Lehmann's and Ritz's bounds from two functions for a well between two plateaus

(a) A particle on the line has H = −d²/dx² + V with V = tanh³x + 8 tanh²x (ħ²/2m = 1). E₀ < E₁ < … are its levels. Enclose E₀ and E₁ with 2 × 2 matrices.
(b) As in (a), with V = 2 tanh³x + 8 tanh²x.

Bounds, including those on roots, are rounded outwards (lower ones down, upper ones up). Percentage gaps come from the rounded numbers as printed.

(a) Put t = tanh x ∈ (−1, 1), so that t′ = 1 − t² and V = t³ + 8t², which tends to 7 on the left and 9 on the right.

Let E₂ mean the edge of the continuum if there is no third level. The Rosen–Morse potential V₀ = 88t²/9 + 8t/9 has levels eₙ = 88/9 − (8/3 − n)² − (16/81)/(8/3 − n)² while 8/3 − n > 2/3, and a continuum from 80/9. Since
  V − V₀ + 17/9 = t³ − 16t²/9 − 8t/9 + 17/9 = (t + 1)[(1 − t)(16/9 − t) + 1/9] ≥ 0
min–max gives E₂ ≥ 80/9 − 17/9 = 7.

Put K = H − 7, and take χ₁ = φ = e^(−x/2) (sech x)^(3/2) and χ₂ = tφ. Then Kχ₁ = (t³ + 17t²/4 − 3t/2 − 23/4)φ and Kχ₂ = (t⁴ − 3t³/4 − 5t²/2 − 3t/4 + 1)φ. Averaging over the normalized φ², (n + 3)⟨tⁿ⁺¹⟩ = n⟨tⁿ⁻¹⟩ − ⟨tⁿ⟩, so ⟨t⟩ = −1/3, ⟨t²⟩ = 1/3, ⟨t³⟩ = −1/5, ⟨t⁴⟩ = 1/5, ⟨t⁵⟩ = −1/7, ⟨t⁶⟩ = 1/7, ⟨t⁷⟩ = −1/9 and ⟨t⁸⟩ = 1/9. Then
  A₁₁ = (χ₁, Kχ₁) = ⟨t³ + 17t²/4 − 3t/2 − 23/4⟩ = −1/5 + 17/12 + 1/2 − 23/4 = −121/30
  A₁₂ = (χ₁, Kχ₂) = ⟨t⁴ − 3t³/4 − 5t²/2 − 3t/4 + 1⟩ = 1/5 + 3/20 − 5/6 + 1/4 + 1 = 23/30
  A₂₂ = (χ₂, Kχ₂) = ⟨t⁵ − 3t⁴/4 − 5t³/2 − 3t²/4 + t⟩ = −1/7 − 3/20 + 1/2 − 1/4 − 1/3 = −79/210
  B₁₁ = (Kχ₁, Kχ₁) = ⟨t⁶ + 17t⁵/2 + 241t⁴/16 − 97t³/4 − 373t²/8 + 69t/4 + 529/16⟩ = 1/7 − 17/14 + 241/80 + 97/20 − 373/24 − 23/4 + 529/16 = 1949/105
  B₁₂ = (Kχ₁, Kχ₂) = ⟨t⁷ + 7t⁶/2 − 115t⁵/16 − 16t⁴ + 47t³/8 + 79t²/4 + 45t/16 − 23/4⟩ = −1/9 + 1/2 + 115/112 − 16/5 − 47/40 + 79/12 − 15/16 − 23/4 = −193/63
  B₂₂ = (Kχ₂, Kχ₂) = ⟨t⁸ − 3t⁷/2 − 71t⁶/16 + 9t⁵/4 + 75t⁴/8 + 9t³/4 − 71t²/16 − 3t/2 + 1⟩ = 1/9 + 1/6 − 71/112 − 9/28 + 15/8 − 9/20 − 71/48 + 1/2 + 1 = 242/315
and the overlaps are S = [[1, −1/3], [−1/3, 1/3]]. A is negative definite, with determinant 488/525.

Write E = 7 − s. Ritz's det(A + sS) = 0 is 350s² − 1905s + 1464 = 0, with roots of at least 4.516 and 0.926. Lehmann's det(B + sA) = 0 is 184464s² − 1068471s + 967498 = 0, with roots of at most 4.669 and 1.124. The latter is Ritz's method for 1/K on the vectors Kχ, and gives lower bounds on E₀ and E₁, since K has no third negative level.

So 2.331 ≤ E₀ ≤ 2.484 and 5.876 ≤ E₁ ≤ 6.074, gaps of 4.2% and 5.4% of the numerical spacing. The uncertified numerical values are 2.3636 and 6.0143.

(b) Put t = tanh x ∈ (−1, 1), so that t′ = 1 − t² and V = 2t³ + 8t², which tends to 6 on the left and 10 on the right.

The Rosen–Morse potential V₀ = 6t² has levels eₙ = 6 − (2 − n)² while 2 − n > 0, and a continuum from 6. Since
  V − V₀ = 2t³ + 2t² = 2t²(t + 1) ≥ 0
min–max gives E₂ ≥ 6.

Put K = H − 6, and take χ₁ = φ = e^(−x/2) (sech x)^(3/2) and χ₂ = tφ. Then Kχ₁ = (2t³ + 17t²/4 − 3t/2 − 19/4)φ and Kχ₂ = (2t⁴ − 3t³/4 − 5t²/2 + t/4 + 1)φ. Averaging over the normalized φ², (n + 3)⟨tⁿ⁺¹⟩ = n⟨tⁿ⁻¹⟩ − ⟨tⁿ⟩, so ⟨t⟩ = −1/3, ⟨t²⟩ = 1/3, ⟨t³⟩ = −1/5, ⟨t⁴⟩ = 1/5, ⟨t⁵⟩ = −1/7, ⟨t⁶⟩ = 1/7, ⟨t⁷⟩ = −1/9 and ⟨t⁸⟩ = 1/9. Then
  A₁₁ = (χ₁, Kχ₁) = ⟨2t³ + 17t²/4 − 3t/2 − 19/4⟩ = −2/5 + 17/12 + 1/2 − 19/4 = −97/30
  A₁₂ = (χ₁, Kχ₂) = ⟨2t⁴ − 3t³/4 − 5t²/2 + t/4 + 1⟩ = 2/5 + 3/20 − 5/6 − 1/12 + 1 = 19/30
  A₂₂ = (χ₂, Kχ₂) = ⟨2t⁵ − 3t⁴/4 − 5t³/2 + t²/4 + t⟩ = −2/7 − 3/20 + 1/2 + 1/12 − 1/3 = −13/70
  B₁₁ = (Kχ₁, Kχ₁) = ⟨4t⁶ + 17t⁵ + 193t⁴/16 − 127t³/4 − 305t²/8 + 57t/4 + 361/16⟩ = 4/7 − 17/7 + 193/80 + 127/20 − 305/24 − 19/4 + 361/16 = 1261/105
  B₁₂ = (Kχ₁, Kχ₂) = ⟨4t⁷ + 7t⁶ − 179t⁵/16 − 37t⁴/2 + 83t³/8 + 63t²/4 − 43t/16 − 19/4⟩ = −4/9 + 1 + 179/112 − 37/10 − 83/40 + 21/4 + 43/48 − 19/4 = −701/315
  B₂₂ = (Kχ₂, Kχ₂) = ⟨4t⁸ − 3t⁷ − 151t⁶/16 + 19t⁵/4 + 79t⁴/8 − 11t³/4 − 79t²/16 + t/2 + 1⟩ = 4/9 + 1/3 − 151/112 − 19/28 + 79/40 + 11/20 − 79/48 − 1/6 + 1 = 146/315
and the overlaps are S = [[1, −1/3], [−1/3, 1/3]]. A is negative definite, with determinant 314/1575.

Write E = 6 − s. Ritz's det(A + sS) = 0 is 350s² − 1325s + 314 = 0, with roots of at least 3.531 and 0.254. Lehmann's det(B + sA) = 0 is 39564s² − 180615s + 121834 = 0, with roots of at most 3.743 and 0.823.

So 2.257 ≤ E₀ ≤ 2.469 and 5.177 ≤ E₁ ≤ 5.746, gaps of 6.3% and 17% of the numerical spacing. The uncertified numerical values are 2.3367 and 5.6783.